Barta's bound for the XY model on an 11-site fragment of the face-centred cubic lattice

For 11 spins 1/2, H = Σ (−SᵢˣSⱼˣ − SᵢʸSⱼʸ) over 21 bonds: 1–2, 1–3, 1–4, 2–3, 2–5, 2–6, 2–7, 3–4, 3–6, 3–7, 3–8, 4–7, 5–6, 5–10, 6–7, 6–8, 6–10, 7–10, 8–9, 8–11, 9–11. Bound the lowest energy E with total Sᶻ = 1/2, and the step from E to the lowest energy with Sᶻ = 3/2.

Bounds are rounded outwards (lower ones down, upper ones up) unless marked “about”, and the stars' minima are rounded down. Errors and the step's range come from the printed bounds.

Every exchange element is −1/2, though the graph has odd loops, so E ≥ min Hψ/ψ for any ψ > 0 on the 462 configurations with 5 spins down. If a counts antiparallel bonds, ψ = 1 has Hψ/ψ = −0.5a. As a is at most 15 and averages 21×2×5×6/(11×10) = 126/11, −7.5 ≤ E ≤ −5.727.

Take ψ = tᵃ with t = 1.09. Exchanging an antiparallel bond's spins adds −½t^(the change in a) to the diagonal energy. The worst configuration at each a:
a | configurations | down spins of the worst | Hψ/ψ
15 | 16 | {1,3,5,7,9} | −½(4 + 2t⁻¹ + 4t⁻² + 2t⁻³ + 3t⁻⁴) ≥ −6.436
14 | 36 | {3,4,5,6,9} | −½(5 + 6t⁻¹ + 3t⁻²) ≥ −6.515
13 | 86 | {2,3,5,7,9} | −½(t² + t + 6 + 4t⁻¹ + t⁻²) ≥ −6.395
12 | 109 | {2,3,6,7,9} | −½(4t² + 4t + 3 + t⁻²) ≥ −6.478
11 | 84 | {1,2,3,5,9} | −½(t⁴ + t³ + 2t² + 2t + 4 + t⁻¹) ≥ −6.091
10 | 58 | {2,3,6,7,8} | −½(4t³ + 6t²) ≥ −6.155
9 | 46 | {1,2,5,9,11} | −½(t⁴ + 4t³ + 4t²) ≥ −5.673
8 | 19 | {1,3,4,8,9} | −½(4t⁴ + 2t³ + 2) ≥ −5.119
7 | 4 | {1,3,8,9,11} | −½(t⁶ + t³ + 2t² + t + 1 + t⁻¹) ≥ −4.178
6 | 4 | {1,2,3,4,7} | −½(t⁶ + 3t⁴ + 2t³) ≥ −4.251
So E ≥ −6.515. Raising t worsens the row a = 12, and lowering it a = 14. Numerically, those values of a hold 24% and 14% of the true state's weight.

For comparison, a star of d bonds with Sᶻ = m has its lowest level at −Δ/4 − ½√((d+1)²/4 + (Δ² − 1)m²) if |m| ≤ (d − 1)/2, where Δ = 0 is the zz coupling. Its polarized states, at Δd/4, lie higher. H is half the sum of the stars of 2, 3, 4, 5 and 6 bonds around every site, with the minima −½√(1.5² − 1×0.5²), −4/4, −½√(2.5² − 1×0.5²), −6/4 and −½√(3.5² − 1×0.5²), so E ≥ ½(−2×0.708 − 4×1 − 1.225 − 2×1.5 − 2×1.733) = −6.5535.

The eigenvector certifies −6.05342 ≤ E ≤ −6.05341. Barta's and Rayleigh's bounds, each optimized, with parameters counted after symmetry and errors relative to that upper end:
  tᵃ (1 parameter): −6.498 (7.3%) and −5.965 (1.5%)
  a factor per bond and site (13 parameters, 0.1 s): −6.234 (3.0%) and −6.0454 (0.13%)
  + pairs at distance 2 (17 parameters): −6.105 (0.85%) and −6.05278 (0.010%)
  + all pairs (17 parameters): −6.105 (0.85%) and −6.05278 (0.010%)
Rayleigh's best t is about 1.160, and at its unrounded value Barta's bound is about −7.2.

With 4 spins down, such functions give [−5.757, −5.68479]. So by them alone the step lies between −5.757 + 6.05278 = 0.29578 and −5.68479 + 6.105 = 0.42021. That sector's eigenvector certifies [−5.68551, −5.68550], and the two eigenvectors narrow the difference to [0.3679, 0.36792].